Ground-state phase diagram of the lattice gas on the stacked triangular lattice

The infinite stacked triangular lattice consists of the integer points (x, y, z), with metric R² = x² + xy + y² + 2z². Each site has an occupation n = 0 or 1, and H = Σ V nᵢnⱼ + Σ W nᵢnⱼnₖ − Σ μ nᵢ, counting each pair once, with couplings labelled by symmetry class. W acts on every image of the triangle (0,0,0), (1,0,0), (1,1,0) (6 per site).

class | R² | example | pairs per site
1 | 1 | (0,0,0) to (1,0,0) | 3
2 | 2 | (0,0,0) to (0,0,1) | 1

Bound the ground-state energy per site, E₀, for all real V₁, V₂, W and μ.

With spatial averages θ = ⟨n⟩, P = ⟨nᵢnⱼ⟩ and T = ⟨nᵢnⱼnₖ⟩, the energy per site is E = −μθ + 3V₁P₁ + V₂P₂ + 6WT. An inequality that holds in every state of a small cluster can be averaged over all the cluster's symmetry images. That makes it a linear constraint on these moments in any configuration, periodic or not. Below, a, b, c, … are the values on a cluster's sites, in order, and brackets give the classes of their pairs.

On the pair a (0,0,0), b (0,0,1) [in class 2], L₁ = ⟨b(1−a)⟩ = θ − P₂ ≥ 0.
On the sites of L₁, L₂ = ⟨(1−a)(1−b)⟩ = 1 − 2θ + P₂ ≥ 0.
On (0,0,0), (1,0,0) [in class 1], L₃ = ⟨(1−a)(1−b)⟩ = 1 − 2θ + P₁ ≥ 0.
On the triangle a (0,0,0), b (1,0,0), c (1,1,0) [ab, bc in class 1; abc in T], ⟨ab(1−c) + bc(1−a)⟩ = 2P₁ − 2T, so L₄ = P₁ − T ≥ 0.
On the sites of L₄, L₅ = ⟨b(1−a)(1−c)⟩ = θ − 2P₁ + T ≥ 0.
On (0,0,0), (1,0,0), (0,1,0) [all pairs in class 1], the integer N = a+b+c has ⟨N⟩ = 3θ and ⟨N²⟩ = 3θ + 6P₁, so (N−1)(N−2) ≥ 0 gives L₆ = 1 − 3θ + 3P₁ ≥ 0.
On the centred triangle a (1,−1,0), b (−1,0,0), c (0,0,0), d (0,1,0) [ac, bc, cd in class 1; abc, acd, bcd in T], L₇ = ⟨abcd + c(1−a)(1−b)(1−d)⟩ = θ − 3P₁ + 3T ≥ 0.
On the rhombus a (0,0,0), b (1,0,0), c (0,1,0), d (1,1,0), add these lines, whose means follow the arrows:
  −2(a + d) − 3(b + c) → −10θ
  2bc + ab + ac + bd + cd → 6P₁
  abd + acd → 2T
Over 2⁴ states the least sum is −4, so L₈ = 2 − 5θ + 3P₁ + T ≥ 0.

These, with the obvious P₂ ≥ 0 and T ≥ 0, enclose a polytope with 13 vertices. As E is linear, its least value at a vertex bounds E₀ from below.

vertex | k with Lₖ = 0 | θ | P₁ | P₂ | T | E
I | 1, 2, 3, 4, 5 | 1 | 1 | 1 | 1 | 3V₁ + V₂ + 6W − μ
II | 1, 4, 5, 7 | 0 | 0 | 0 | 0 | 0
III | 2, 4, 5 | 1/2 | 1/2 | 0 | 1/2 | (3V₁ + 6W − μ)/2
IV | 1, 6, 7, 8 | 1/2 | 1/6 | 1/2 | 0 | (V₁ + V₂ − μ)/2
V | 2, 6, 7, 8 | 1/2 | 1/6 | 0 | 0 | (V₁ − μ)/2
VI | 1, 3, 4, 6, 8 | 2/3 | 1/3 | 2/3 | 1/3 | (3V₁ + 2V₂ + 6W − 2μ)/3
VII | 2, 3, 4, 6, 8 | 2/3 | 1/3 | 1/3 | 1/3 | (3V₁ + V₂ + 6W − 2μ)/3
VIII | 1, 4, 6 | 1/3 | 0 | 1/3 | 0 | (V₂ − μ)/3
IX | 4, 6 | 1/3 | 0 | 0 | 0 | −μ/3
X | 1, 3, 5, 7, 8 | 3/4 | 1/2 | 3/4 | 1/4 | (6V₁ + 3V₂ + 6W − 3μ)/4
XI | 2, 3, 5, 7, 8 | 3/4 | 1/2 | 1/2 | 1/4 | (6V₁ + 2V₂ + 6W − 3μ)/4
XII | 2, 5, 7 | 1/2 | 1/3 | 0 | 1/6 | (2V₁ + 2W − μ)/2
XIII | 2, 4, 6 | 1/2 | 1/6 | 0 | 1/6 | (V₁ + 2W − μ)/2

Periodic structures realize these:
I: the full lattice.
II: the empty lattice.
III: particles only where z ≡ 0 mod 2 (2-site cell, space group P6/mmm).
IV: particles only where y ≡ 0 mod 2 (2-site cell, space group Pmmm).
V: particles only where y + z ≡ 0 mod 2 (2-site cell, space group Immm).
VI: vacancies only where x − y ≡ 0 mod 3 (3-site cell, space group P6/mmm).
VII: vacancies only where x − y − z ≡ 0 mod 3 (3-site cell, space group R-3m).
VIII: particles only where x − y ≡ 0 mod 3 (3-site cell, space group P6/mmm).
IX: particles only where x − y − z ≡ 0 mod 3 (3-site cell, space group R-3m).
X: vacancies only at (0,0,0), with periods (0,0,1), (2,0,0), (0,2,0) (4-site cell, space group P6/mmm).
XI: vacancies only at (0,0,0), with periods (1,0,1), (1,0,−1), (0,2,0) (4-site cell, space group Fmmm).
XII: particles only where y + 2z ≡ 0, 1 mod 4 (4-site cell, space group Cmcm).
XIII: particles only where 2x − 2y + 3z ≡ 0, 1, 2 mod 6 (6-site cell, space group P6/mmm).

As all 13 are realized, the bound is always exact. A realized vertex is a ground state wherever no adjacent vertex (in brackets) is lower, for example:
XI: 6V₁ + 2V₂ + 18W ≥ μ (I), μ ≥ 4V₁ + 2V₂ + 6W (V), 6W + μ ≥ 6V₁ + 2V₂ (VII), V₂ ≥ 0 (X), μ ≥ 2V₁ + 2V₂ + 2W (XII).
XII: μ ≥ 2V₁ + 2W (II), V₁ + 4W ≥ 0 (III), V₁ + 2W ≤ 0 (V), 2V₁ + 2V₂ + 2W ≥ μ (XI).
XIII: V₁ + 2W ≥ 0 (III), W ≤ 0 (V), 3V₁ + 2V₂ + 6W ≥ μ (VII), μ ≥ 3V₁ + 6W (IX).

The last table starts from the box in which each moment has its own range, and admits the Lₖ by cluster size. It counts the region's vertices and those that a structure realizes. The searches whose results were kept took 0.05 s, with candidate clusters and inequalities already listed.

inequalities | vertices | realized | relative volume
none | 16 | 2 | 132
up to 2 sites | 12 | 2 | 27.5
up to 3 sites | 12 | 9 | 1.16
up to 4 sites | 13 | 13 | 1.00